# Second-order perturbation theory made rigorous with dressed annihilators: one O–H σ bond and two lone pairs of the molecule CC(O)N=O

The molecule C₂H₅NO₂ (SMILES CC(O)N=O, with its heavy atoms numbered from the left). Bond lengths in Å: O3–H10 0.98. We keep 6 electrons in 4 delocalized RHF/6-31G orbitals, named by their main parts, and freeze the other 34. Filled in the mean field: 1 = σ(O3–H10) + sp(O3), 2 = σ(O3–H10) − sp(O3), 3 = p(O3). Empty: 4 = σ*(O3–H10).

H = Σ h_pq E_pq + ½ Σ (pq|rs) (E_pq E_rs − δ_qr E_ps), where E_pq = a†_p↑ a_q↑ + a†_p↓ a_q↓. It is defined by these rounded integrals, in units of 10 millihartree, with h_pq = h_qp and (pq|rs) = (qp|rs) = (rs|pq). Any others are zero.
h11 = −445, h22 = −385, h33 = −384, h44 = −273, h12 = 10, h14 = −61, h24 = −34
(11|11) = 83, (11|22) = 67, (11|33) = 69, (11|44) = 66, (22|22) = 74, (22|33) = 66, (22|44) = 55, (33|33) = 76, (33|44) = 54, (44|44) = 68
(12|12) = 11, (13|13) = 10, (14|14) = 13, (23|23) = 5, (24|24) = 9, (34|34) = 2
(11|12) = 2, (11|14) = 14, (11|24) = 3, (22|12) = −7, (22|14) = 9, (22|24) = 9, (33|12) = −4, (33|14) = 14, (33|24) = 9, (44|12) = 8, (44|14) = 3, (44|24) = −3
(12|14) = −3, (12|24) = −4, (13|23) = −3, (13|34) = 3, (14|24) = 7

Proved bounds are rounded outwards, and the gaps between them come from the printed numbers. Means, estimates and other approximate numbers below are rounded one at a time, so a list of them can miss its exact total in the last digit, and one that shows as zero may just be small.

The aim is to bound the lowest energy E of 6 electrons from below. The plan, which follows Hastings, is to square operators that annihilate the ground state to first order in the repulsion. Write E12 for E_pq with p = 1 and q = 2, n1 = E11, T12 = E12 + E21, a1 = a_1↑ and |A|² = A†A.

## Normal order about the mean field

The mean-field determinant Φ = |2220⟩ has the energy −1439, which is worked out below. Let i and j run over its filled orbitals and a and b over its empty ones, and count holes and excited electrons by x1 = 2 − n1, x2 = 2 − n2, x3 = 2 − n3 and x4 = n4. Then
H = −1439 + F + V + V† + W,
where V = ½ Σ (ia|jb) E_ai E_bj excites two electrons:
V = 6.5 E41² + 7 E41E42 + 4.5 E42² + E43²
W is the rest of the repulsion, written with operators X_pq (p ≤ q) that give zero on Φ: the de-excitations E_ia, the T_ij and T_ab, and δn_p, which is n_p less its value in Φ. It is Σ (pq|rs) X_pq† X_rs, with a factor ½ on each term in which neither X is a de-excitation. That leaves a one-electron operator F. It is the Fock operator, measured from Φ,
111 x1 + 61 x2 + 53 x3 + 53 x4 + 2 T24
less the self-repulsion that W gives to a single hole or excited electron, which is ½ Σ_k (ik|kj) or ½ Σ_c (ac|cb), summed over the orbitals on its own side:
F = 59 x1 + 16 x2 + 7.5 x3 + 19 x4 − 4 T12 + 2 T24

## A trial state

H is small enough to diagonalize numerically, so we use the ground state and its energy to choose a short trial state, allowing up to seven configurations and 26 determinants in all. For an upper bound, mix these configurations, where |↑↓22⟩ means a†_1↑ a†_2↓ a†_3↑ a†_3↓ a†_4↑ a†_4↓ acting on the vacuum, and so on:
φ1 = |2220⟩
φ2 = |0222⟩
φ3 = |↑↓22⟩ − |↓↑22⟩
φ4 = |2022⟩
φ5 = |2↑2↓⟩ − |2↓2↑⟩
The determinant |2220⟩ has the energy −2·445 − 2·385 − 2·384 + 83 + 74 + 76 + 4·67 + 4·69 + 4·66 − 2·11 − 2·10 − 2·5 = −1439. By the Slater–Condon rules, the lower triangle of ⟨φi|H + 1439|φj⟩ is
φ1: 0
φ2: 13, 241
φ3: −14, 14, 408
φ4: 9, 11, 32, 168
φ5: 4, 6, 4, −20, 154
Take ψ = 100 φ1 − 5 φ2 + 4 φ3 − 6 φ4 − 3 φ5. Then ⟨ψ|H + 1439|ψ⟩ = −19485 and ⟨ψ|ψ⟩ = 10111, so E ≤ −1439 − 19485/10111 ≤ −1440.92.

For comparison, second-order perturbation theory lowers the energy by Σ (ia|jb)(2 (ia|jb) − (ib|ja))/(ε_a + ε_b − ε_i − ε_j). With the diagonal of the Fock matrix as ε, and one term for each set of orbitals, that is 169/328 + 98/278 + 81/228 + 4/212 ≈ 1.24. It is an estimate, and not a bound in either direction.

## Dropping the rest of the repulsion

W gives zero on Φ, so dropping it costs nothing at first order. But it has to be nonnegative, and the factor ½, or the rounding of the integrals, can spoil that. Add a little of some |X|², and pay for that out of F, using |E_ia|² ≤ x_i + x_a, δn_p² ≤ 2 x_p, and T_pq² ≤ 2 x_p + 2 x_q for two filled or two empty orbitals. Where W has some to spare, it can give to F instead, because an integer q has q² ≥ ±q. We tune these amounts numerically for the best bound, together with the weights of the squares in the next section.

Since the δn add up to zero, δn4 can be eliminated, and an exact Cholesky factorization of the coefficients then shows that
W + 1.4 δn1² + 1.3 δn2² + 2.5 δn3² + 0.4 T13² + 2.2|E24|² + 0.1|E34|² − 0.7 δn4² ≥ 0.
The terms after W are at most 3.6 x1 + 4.8 x2 + 5.9 x3 + 1.6 x4, which comes out of F.

## Dressing the annihilators

To first order the ground state is (1 − ½ Σ t_iajb E_ai E_bj) Φ, for some amplitudes t. To that order it is annihilated by a_a + θ_a and by a_i† + θ_i, where
θ_a = Σ t_iajb a_i E_bj (summed over i, j, b) and θ_i = −Σ t_iajb a_a† E_bj (summed over a, j, b).
Square each of these with a weight w_p, and add its partner w_p |θ_p†|², and the same for spin down. The squares contain w_p x_p, which comes out of F. Their cross terms add up to exactly V + V† if
t_iajb = (ia|jb)/(w_i + w_a + w_j + w_b).
What remains is the anticommutator w_p (θ†θ + θθ†), in which the partner has cancelled the terms with six fermion operators. To bound it, expand θ = Σ c_m m, where each m is a different product of three operators that create holes or excited electrons. Each m†m + mm† is at most 1. If m and m′ have no factor in common, m† anticommutes with m′. If they share one or two factors, their cross terms are at most ½ |c c′| or |c c′| times the number of holes and excited electrons in the spin orbitals that they don't share.

The constants add up to the second-order formula with w_a in place of ε_a and −w_i in place of ε_i, so the weights should be as large as F allows. Its coefficients of x, after paying for W, are (55.4, 11.2, 1.6, 17.4). There are as many holes as excited electrons, so a chemical potential can move any amount from one side to the other. Only the sums w_i + w_a matter, and the tightest limit is about w3 + w4 ≤ 19. It can be worth exceeding a limit, but then the leftover one-electron operator goes negative, and that is paid for below. To avoid that, some must also be kept back for the cross terms, and a term b T_pq between two filled or two empty orbitals needs the amounts kept back from them to have a product of about b² or more. We alternate between tuning and adjusting what is kept back for the cross terms, and stop after three adjustments. Tuning the weights numerically, together with the changes to W, gives
w1 = 54, w2 = 9, w3 = 10, w4 = 9
The second-order formula then gives 169/126 + 98/81 + 81/36 + 4/38 ≈ 4.91.
With Σ for the sum over the two spins, and rounding up,
θ1 = −(13/126) a4†E41 − (7/81) a4†E42
54 Σ (θ1†θ1 + θ1θ1†) ≤ 1.96 + 0.49 x1 + 0.49 x2
θ2 = −(7/81) a4†E41 − (9/36) a4†E42
9 Σ (θ2†θ2 + θ2θ2†) ≤ 1.26 + 0.2 x1 + 0.2 x2
θ3 = −(2/38) a4†E43
10 Σ (θ3†θ3 + θ3θ3†) ≤ 0.06
θ4 = (13/126) a1E41 + (7/81) a1E42 + (7/81) a2E41 + (9/36) a2E42 + (2/38) a3E43
9 Σ (θ4†θ4 + θ4θ4†) ≤ 1.64 + 0.94 x1 + 1.01 x2 + 0.25 x3

Subtracting all this leaves the one-electron operator
−0.23 x1 + 0.5 x2 − 8.65 x3 + 8.4 x4 − 4 T12 + 2 T24
It is zero in Φ. Filling the lowest eigenvectors of its matrix, with their eigenvalues bounded in exact arithmetic, shows that it is never below −1.06. Hence
E ≥ −1439 − 1.96 − 1.26 − 0.06 − 1.64 − 1.06 = −1444.98

The lower bound is at most 4.06 below the upper bound. Evaluating each nonnegative part in ψ shows where that slack lies.

| part | slack |
| --- | --- |
| the squares of the dressed operators | 2.12 |
| their partners | 0.04 |
| the bounds on the anticommutators | 0.06 |
| the dropped W, and the bounds on the terms added to it | 0.75 |
| the leftover one-electron operator | 1.08 |
| rounding of the total and of the rows above | 0.01 |

We also tried keeping parts of |E14|² and |E24|² back from W and dressing them too, but tuning showed that little or nothing is worth keeping, so we stay with the simpler proof. For such a try we roughly estimate each de-excitation's gain, and take up to four, in the order of their orbitals, from those whose estimates are over 8% of the largest.

## Result

So −1444.98 ≤ E ≤ −1440.92 is proved for this Hamiltonian. The window is 4.06 wide (about 41 millihartree), against the 1.92 by which the upper bound lies below the mean-field determinant. Diagonalizing in floating point gives E ≈ −1440.94, which isn't part of the proof.

# The same method for two C–Cl σ bonds of carbon tetrachloride

Carbon tetrachloride (CCl₄, SMILES ClC(Cl)(Cl)Cl, with its heavy atoms numbered from the left). Bond lengths in Å: Cl1–C, C–Cl3 1.77. We keep 4 electrons in 4 delocalized RHF/6-31G* orbitals, named by their main parts, and freeze the other 70. Filled in the mean field: 1 = σ(Cl1–C) + σ(C–Cl3), 2 = σ(Cl1–C) − σ(C–Cl3). Empty: 3 = σ*(Cl1–C) − σ*(C–Cl3), 4 = σ*(Cl1–C) + σ*(C–Cl3).

H = Σ h_pq E_pq + ½ Σ (pq|rs) (E_pq E_rs − δ_qr E_ps), where E_pq = a†_p↑ a_q↑ + a†_p↓ a_q↓. It is defined by these rounded integrals, in units of 10 millihartree, with h_pq = h_qp and (pq|rs) = (qp|rs) = (rs|pq). Any others are zero.
h11 = −236, h22 = −209, h33 = −148, h44 = −140, h13 = 24, h24 = 17
(11|11) = 55, (11|22) = 49, (11|33) = 49, (11|44) = 45, (22|22) = 48, (22|33) = 44, (22|44) = 45, (33|33) = 46, (33|44) = 42, (44|44) = 47
(12|12) = 15, (13|13) = 11, (14|14) = 4, (23|23) = 6, (24|24) = 10, (34|34) = 7
(11|13) = −9, (11|24) = −5, (22|13) = −5, (22|24) = −5, (33|13) = −9, (33|24) = −4, (44|13) = −7, (44|24) = −9
(12|14) = 2, (12|23) = 5, (12|34) = 9, (13|24) = 8, (14|23) = 4, (14|34) = 2, (23|34) = 4

The aim is to bound the lowest energy E of 4 electrons from below.

## Normal order about the mean field

The mean-field determinant Φ = |2200⟩ has the energy −621, which is worked out below. Let i and j run over its filled orbitals and a and b over its empty ones, and count holes and excited electrons by x1 = 2 − n1, x2 = 2 − n2, x3 = n3 and x4 = n4. Then
H = −621 + F + V + V† + W,
where V = ½ Σ (ia|jb) E_ai E_bj excites two electrons:
V = 5.5 E31² + 8 E31E42 + 2 E41² + 4 E41E32 + 3 E32² + 5 E42²
W is the rest of the repulsion, written with operators X_pq (p ≤ q) that give zero on Φ: the de-excitations E_ia, the T_ij and T_ab, and δn_p, which is n_p less its value in Φ. That leaves a one-electron operator F. It is the Fock operator, measured from Φ,
98 x1 + 78 x2 + 21 x3 + 26 x4
less the self-repulsion that W gives to a single hole or excited electron, which is ½ Σ_k (ik|kj) or ½ Σ_c (ac|cb), summed over the orbitals on its own side:
F = 63 x1 + 46.5 x2 − 5.5 x3 − x4

## A trial state

H is small enough to diagonalize numerically, so we use the ground state and its energy to choose a short trial state, allowing up to seven configurations and 26 determinants in all. For an upper bound, mix these configurations, where |2200⟩ means a†_1↑ a†_1↓ a†_2↑ a†_2↓ acting on the vacuum, and so on:
φ1 = |2200⟩
φ2 = |↑↑↓↓⟩ + |↑↓↑↓⟩ − 2|↑↓↓↑⟩ − 2|↓↑↑↓⟩ + |↓↑↓↑⟩ + |↓↓↑↑⟩
φ3 = |0220⟩
φ4 = |2002⟩
φ5 = |2020⟩
φ6 = |0202⟩
φ7 = |0022⟩
The determinant |2200⟩ has the energy −2·236 − 2·209 + 55 + 48 + 4·49 − 2·15 = −621. By the Slater–Condon rules, the lower triangle of ⟨φi|H + 621|φj⟩ is
φ1: 0
φ2: −48, 2082
φ3: 11, 6, 165
φ4: 10, 6, 0, 143
φ5: 6, 54, 15, 7, 128
φ6: 4, 54, 7, 15, 0, 178
φ7: 0, −48, 10, 11, 4, 6, 292
Take ψ = 200 φ1 + 5 φ2 − 12 φ3 − 13 φ4 − 9 φ5 − 4 φ6 + 2 φ7. Then ⟨ψ|H + 621|ψ⟩ = −118101 and ⟨ψ|ψ⟩ = 40714, so E ≤ −621 − 118101/40714 ≤ −623.90.

For comparison, second-order perturbation theory lowers the energy by Σ (ia|jb)(2 (ia|jb) − (ib|ja))/(ε_a + ε_b − ε_i − ε_j). With the diagonal of the Fock matrix as ε, and one term for each set of orbitals, that is 121/238 + 192/223 + 16/248 + 36/198 + 100/208 ≈ 2.10.

## Dropping the rest of the repulsion

W gives zero on Φ, so dropping it costs nothing at first order. But it has to be nonnegative, and the factor ½, or the rounding of the integrals, can spoil that. Add a little of some |X|², and pay for that out of F, using |E_ia|² ≤ x_i + x_a, δn_p² ≤ 2 x_p, and T_pq² ≤ 2 x_p + 2 x_q for two filled or two empty orbitals. Where W has some to spare, it can give to F instead, because an integer q has q² ≥ ±q.

Since the δn add up to zero, δn4 can be eliminated, and an exact Cholesky factorization of the coefficients then shows that
W + 1.1 δn3² + 2.4|E13|² + 2.3|E24|² − 0.3 δn1² ≥ 0.
The terms after W are at most 2.1 x1 + 2.3 x2 + 4.6 x3 + 2.3 x4, which comes out of F.

## Dressing the annihilators

The constants add up to the second-order formula with w_a in place of ε_a and −w_i in place of ε_i, so the weights should be as large as F allows. Its coefficients of x, after paying for W, are (60.9, 44.2, −10.1, −3.3). Only the sums w_i + w_a matter, and the tightest limit is about w2 + w3 ≤ 34.1. It can be worth exceeding a limit, but then the leftover one-electron operator goes negative, and that is paid for below. Tuning the weights numerically, together with the changes to W, gives
w1 = 31, w2 = 14, w3 = 14, w4 = 21
The second-order formula then gives 121/90 + 192/80 + 16/104 + 36/56 + 100/70 ≈ 5.97.
With Σ for the sum over the two spins, and rounding up,
θ1 = −(11/90) a3†E31 − (8/80) a3†E42 − (4/104) a4†E41 − (4/80) a4†E32
31 Σ (θ1†θ1 + θ1θ1†) ≤ 1.95 + 0.5 x1 + 0.74 x2 + 0.88 x3 + 0.96 x4
θ2 = −(4/80) a3†E41 − (6/56) a3†E32 − (8/80) a4†E31 − (10/70) a4†E42
14 Σ (θ2†θ2 + θ2θ2†) ≤ 1.32 + 0.46 x1 + 0.35 x2 + 0.71 x3 + 0.67 x4
θ3 = (11/90) a1E31 + (8/80) a1E42 + (4/80) a2E41 + (6/56) a2E32
14 Σ (θ3†θ3 + θ3θ3†) ≤ 1.16 + 0.61 x1 + 0.65 x2 + 0.33 x3 + 0.43 x4
θ4 = (4/104) a1E41 + (4/80) a1E32 + (8/80) a2E31 + (10/70) a2E42
21 Σ (θ4†θ4 + θ4θ4†) ≤ 1.55 + 0.71 x1 + 0.66 x2 + 0.54 x3 + 0.39 x4

Subtracting all this leaves the one-electron operator
27.62 x1 + 27.8 x2 − 26.56 x3 − 26.75 x4
It is zero in Φ. Filling the lowest eigenvectors of its matrix, with their eigenvalues bounded in exact arithmetic, shows that it is never below 0. Hence
E ≥ −621 − 1.95 − 1.32 − 1.16 − 1.55 = −626.98

The lower bound is at most 3.08 below the upper bound.

| part | slack |
| --- | --- |
| the squares of the dressed operators | 1.61 |
| their partners | 0.05 |
| the bounds on the anticommutators | 0.18 |
| the dropped W, and the bounds on the terms added to it | 1.20 |
| the leftover one-electron operator | 0.04 |

We also tried keeping parts of |E13|², |E23|² and |E24|² back from W and dressing them too, but that didn't raise the bound, so we stay with the simpler proof.

## Result

So −626.98 ≤ E ≤ −623.90 is proved for this Hamiltonian. The window is 3.08 wide (about 31 millihartree), against the 2.9 by which the upper bound lies below the mean-field determinant. Diagonalizing in floating point gives E ≈ −623.94, which isn't part of the proof.

# The same method for one C–C π bond and one Si–C σ bond of silylacetylene with its C1–C2–Si angle at 140°

Silylacetylene (C₂H₄Si, SMILES C#C[SiH3], with its heavy atoms numbered from the left), with its C1–C2–Si angle set to 140°. Bond lengths in Å: C1–C2 1.20; C2–Si 1.85. We keep 4 electrons in 4 localized RHF/cc-pVDZ orbitals, and freeze the other 26. Filled in the mean field: 1 = σ(C2–Si), 2 = π(C1–C2). Empty: 3 = π*(C1–C2), 4 = σ*(C2–Si).

H = Σ h_pq E_pq + ½ Σ (pq|rs) (E_pq E_rs − δ_qr E_ps), where E_pq = a†_p↑ a_q↑ + a†_p↓ a_q↓. It is defined by these rounded integrals, in units of 10 millihartree, with h_pq = h_qp and (pq|rs) = (qp|rs) = (rs|pq). Any others are zero.
h11 = −199, h22 = −161, h33 = −131, h44 = −102, h14 = −24, h23 = 21
(11|11) = 62, (11|22) = 38, (11|33) = 42, (11|44) = 45, (22|22) = 47, (22|33) = 48, (22|44) = 29, (33|33) = 52, (33|44) = 32, (44|44) = 41
(12|12) = 2, (13|13) = 4, (14|14) = 9, (23|23) = 13, (24|24) = 1, (34|34) = 2
(11|14) = 10, (11|23) = −12, (22|14) = 7, (33|14) = 9, (33|23) = −1, (44|14) = 4, (44|23) = −8
(12|13) = −3, (12|24) = 1, (12|34) = −2, (13|24) = −1, (13|34) = 2, (14|23) = −4, (24|34) = −1

The aim is to bound the lowest energy E of 4 electrons from below.

## Normal order about the mean field

The mean-field determinant Φ = |2200⟩ has the energy −463, which is worked out below. Let i and j run over its filled orbitals and a and b over its empty ones, and count holes and excited electrons by x1 = 2 − n1, x2 = 2 − n2, x3 = n3 and x4 = n4. Then
H = −463 + F + V + V† + W,
where V = ½ Σ (ia|jb) E_ai E_bj excites two electrons:
V = 2 E31² − E31E42 + 4.5 E41² − 4 E41E32 + 6.5 E32² + 0.5 E42²
W is the rest of the repulsion, written with operators X_pq (p ≤ q) that give zero on Φ: the de-excitations E_ia, the T_ij and T_ab, and δn_p, which is n_p less its value in Φ. That leaves a one-electron operator F. It is the Fock operator, measured from Φ,
63 x1 + 40 x2 + 32 x3 + 36 x4 − T14
less the self-repulsion that W gives to a single hole or excited electron, which is ½ Σ_k (ik|kj) or ½ Σ_c (ac|cb), summed over the orbitals on its own side:
F = 31 x1 + 15.5 x2 + 5 x3 + 14.5 x4 − T14

## A trial state

H is small enough to diagonalize numerically, so we use the ground state and its energy to choose a short trial state, allowing up to seven configurations and 26 determinants in all. For an upper bound, mix these configurations, where |2200⟩ means a†_1↑ a†_1↓ a†_2↑ a†_2↓ acting on the vacuum, and so on:
φ1 = |2200⟩
φ2 = |2020⟩
φ3 = |0202⟩
φ4 = |↑↑↓↓⟩ − 2|↑↓↑↓⟩ + |↑↓↓↑⟩ + |↓↑↑↓⟩ − 2|↓↑↓↑⟩ + |↓↓↑↑⟩
φ5 = |0220⟩
The determinant |2200⟩ has the energy −2·199 − 2·161 + 62 + 47 + 4·38 − 2·2 = −463. By the Slater–Condon rules, the lower triangle of ⟨φi|H + 463|φj⟩ is
φ1: 0
φ2: 13, 77
φ3: 9, 0, 139
φ4: −24, −12, −12, 1344
φ5: 4, 2, 2, 12, 144
Take ψ = 200 φ1 − 32 φ2 − 12 φ3 + 3 φ4 − 5 φ5. Then ⟨ψ|H + 463|ψ⟩ = −128152 and ⟨ψ|ψ⟩ = 41301, so E ≤ −463 − 128152/41301 ≤ −466.10.

For comparison, second-order perturbation theory lowers the energy by Σ (ia|jb)(2 (ia|jb) − (ib|ja))/(ε_a + ε_b − ε_i − ε_j). With the diagonal of the Fock matrix as ε, and one term for each set of orbitals, that is 16/190 + 52/171 + 81/198 + 169/144 + 1/152 ≈ 1.98.

## Dropping the rest of the repulsion

W gives zero on Φ, so dropping it costs nothing at first order. But it has to be nonnegative, and the factor ½, or the rounding of the integrals, can spoil that. Here T12² has the coefficient 1, |E13|² has 4 and each of their cross terms −3, whose square is more than the product. Add a little of some |X|², and pay for that out of F, using |E_ia|² ≤ x_i + x_a, δn_p² ≤ 2 x_p, and T_pq² ≤ 2 x_p + 2 x_q for two filled or two empty orbitals. Where W has some to spare, it can give to F instead, because an integer q has q² ≥ ±q.

Since the δn add up to zero, δn4 can be eliminated, and an exact Cholesky factorization of the coefficients then shows that
W + 0.9 T12² + 2.1|E13|² + 0.9|E24|² + 0.2 T34² − 0.1 δn1² − 0.6 δn2² − 0.8(δn1 + δn4)² − 0.8(δn2 + δn3)² ≥ 0.
Use (δn1 + δn4)² ≥ x1 − x4 and (δn2 + δn3)² ≥ −x2 + x3. The terms after W are at most 3 x1 + 2.9 x2 + 1.7 x3 + 2.1 x4, which comes out of F.

## Dressing the annihilators

The constants add up to the second-order formula with w_a in place of ε_a and −w_i in place of ε_i, so the weights should be as large as F allows. Its coefficients of x, after paying for W, are (28, 12.6, 3.3, 12.4). Only the sums w_i + w_a matter, and the tightest limit is about w2 + w3 ≤ 15.9. It can be worth exceeding a limit, but then the leftover one-electron operator goes negative, and that is paid for below. Tuning the weights numerically, together with the changes to W, gives
w1 = 21, w2 = 6.1, w3 = 6.1, w4 = 9.9
The second-order formula then gives 16/54.2 + 52/43.1 + 81/61.8 + 169/24.4 + 1/32 ≈ 9.77.
With Σ for the sum over the two spins, and rounding up,
θ1 = −(4/54.2) a3†E31 + (1/43.1) a3†E42 − (9/61.8) a4†E41 + (4/43.1) a4†E32
21 Σ (θ1†θ1 + θ1θ1†) ≤ 1.71 + 0.43 x1 + 0.6 x2 + 0.84 x3 + 0.74 x4
θ2 = (4/43.1) a3†E41 − (13/24.4) a3†E32 + (1/43.1) a4†E31 − (1/32) a4†E42
6.1 Σ (θ2†θ2 + θ2θ2†) ≤ 3.65 + 0.37 x1 + 0.32 x2 + 0.45 x3 + 0.48 x4
θ3 = (4/54.2) a1E31 − (1/43.1) a1E42 − (4/43.1) a2E41 + (13/24.4) a2E32
6.1 Σ (θ3†θ3 + θ3θ3†) ≤ 3.71 + 0.64 x1 + 0.61 x2 + 0.35 x3 + 0.4 x4
θ4 = (9/61.8) a1E41 − (4/43.1) a1E32 − (1/43.1) a2E31 + (1/32) a2E42
9.9 Σ (θ4†θ4 + θ4θ4†) ≤ 0.72 + 0.25 x1 + 0.3 x2 + 0.25 x3 + 0.17 x4

Subtracting all this leaves the one-electron operator
5.31 x1 + 4.67 x2 − 4.69 x3 + 0.71 x4 − T14
It is zero in Φ. Filling the lowest eigenvectors of its matrix, with their eigenvalues bounded in exact arithmetic, shows that it is never below −0.37. Hence
E ≥ −463 − 1.71 − 3.65 − 3.71 − 0.72 − 0.37 = −473.16

The lower bound is at most 7.06 below the upper bound.

| part | slack |
| --- | --- |
| the squares of the dressed operators | 4.54 |
| their partners | 0.20 |
| the bounds on the anticommutators | 0.28 |
| the dropped W, and the bounds on the terms added to it | 1.61 |
| the leftover one-electron operator | 0.43 |

## Dressing the de-excitations too

The squares would vanish on the ground state, to first order, if their amplitudes were right. But moving the pair from 2 to 3 has t ≈ 0.53, against 0.16 in ψ, because its denominator is too small. The dropped W contains (ia|ia) |E_ia|², which repels the state in which both electrons have moved from i to a. So keep a part k |E_ia|² back from W, and dress it as well. Between the occupations (2, 0) and (0, 2) of i and a, |E_ia|² + t (E_ai² + E_ia²) + 2t² is at least the square 2 (t, 1)ᵀ(t, 1), and elsewhere it is nonnegative. That adds 2k to the denominator D = 2 w_i + 2 w_a of this one amplitude. If all of K = (ia|ia) could be kept, the gain would be K²/D − K²/(D + 2K).

| i → a | K | D | estimated gain |
| --- | --- | --- | --- |
| 1 → 3 | 4 | 54.2 | 0.04 |
| 1 → 4 | 9 | 61.8 | 0.30 |
| 2 → 3 | 13 | 24.4 | 3.57 |
| 2 → 4 | 1 | 32 | 0.00 |

But the more is kept, the more it costs to keep the rest of W nonnegative. In this step we consider only the de-excitations whose estimated gains are over 8% of the largest, and at most the first four of those. Try it for 1 → 4 and 2 → 3. Tuning everything again keeps little or nothing for 1 → 4, so leave that one out and tune once more. That gives k = 3.5 for 2 → 3.

Since the δn add up to zero, δn4 can be eliminated, and an exact Cholesky factorization of the coefficients then shows that
W − 3.5|E23|² + 0.9 T12² + 2.1|E13|² + 0.1|E14|² + 0.9|E24|² + 0.2 T34² − 0.7 δn2² ≥ 0.
Apart from those kept back, the terms after W are at most 4 x1 + 2 x2 + 2.5 x3 + 1.4 x4, which comes out of F.

The weights from the same tuning are
w1 = 20, w2 = 6.3, w3 = 6.3, w4 = 11
for which the second-order formula gives 16/52.6 + 52/43.6 + 81/62 + 169/32.2 + 1/34.6 ≈ 8.08.
With the new denominators in the θ,
20 Σ (θ1†θ1 + θ1θ1†) ≤ 1.63 + 0.41 x1 + 0.57 x2 + 0.8 x3 + 0.71 x4
6.3 Σ (θ2†θ2 + θ2θ2†) ≤ 2.24 + 0.3 x1 + 0.26 x2 + 0.35 x3 + 0.38 x4
6.3 Σ (θ3†θ3 + θ3θ3†) ≤ 2.3 + 0.53 x1 + 0.5 x2 + 0.28 x3 + 0.33 x4
11 Σ (θ4†θ4 + θ4θ4†) ≤ 0.79 + 0.27 x1 + 0.32 x2 + 0.27 x3 + 0.18 x4
3.5 (|E23|² + (13/32.2)(E32² + E23²)) ≥ −1.15

Subtracting all this leaves the one-electron operator
5.49 x1 + 5.55 x2 − 5.5 x3 + 0.5 x4 − T14
It is zero in Φ. Filling the lowest eigenvectors of its matrix, with their eigenvalues bounded in exact arithmetic, shows that it is never below −0.33. Hence
E ≥ −463 − 1.63 − 2.24 − 2.3 − 0.79 − 1.15 − 0.33 = −471.44

The lower bound is at most 5.34 below the upper bound.

| part | slack |
| --- | --- |
| the squares of the dressed operators | 2.68 |
| their partners | 0.13 |
| the bounds on the anticommutators | 0.25 |
| the dressed E23 | 0.46 |
| the dropped W, and the bounds on the terms added to it | 1.42 |
| the leftover one-electron operator | 0.39 |
| rounding of the total and of the rows above | 0.01 |

## Result

So −471.44 ≤ E ≤ −466.10 is proved for this Hamiltonian. The window is 5.34 wide (about 53 millihartree), against the 3.1 by which the upper bound lies below the mean-field determinant. Diagonalizing in floating point gives E ≈ −466.15, which isn't part of the proof.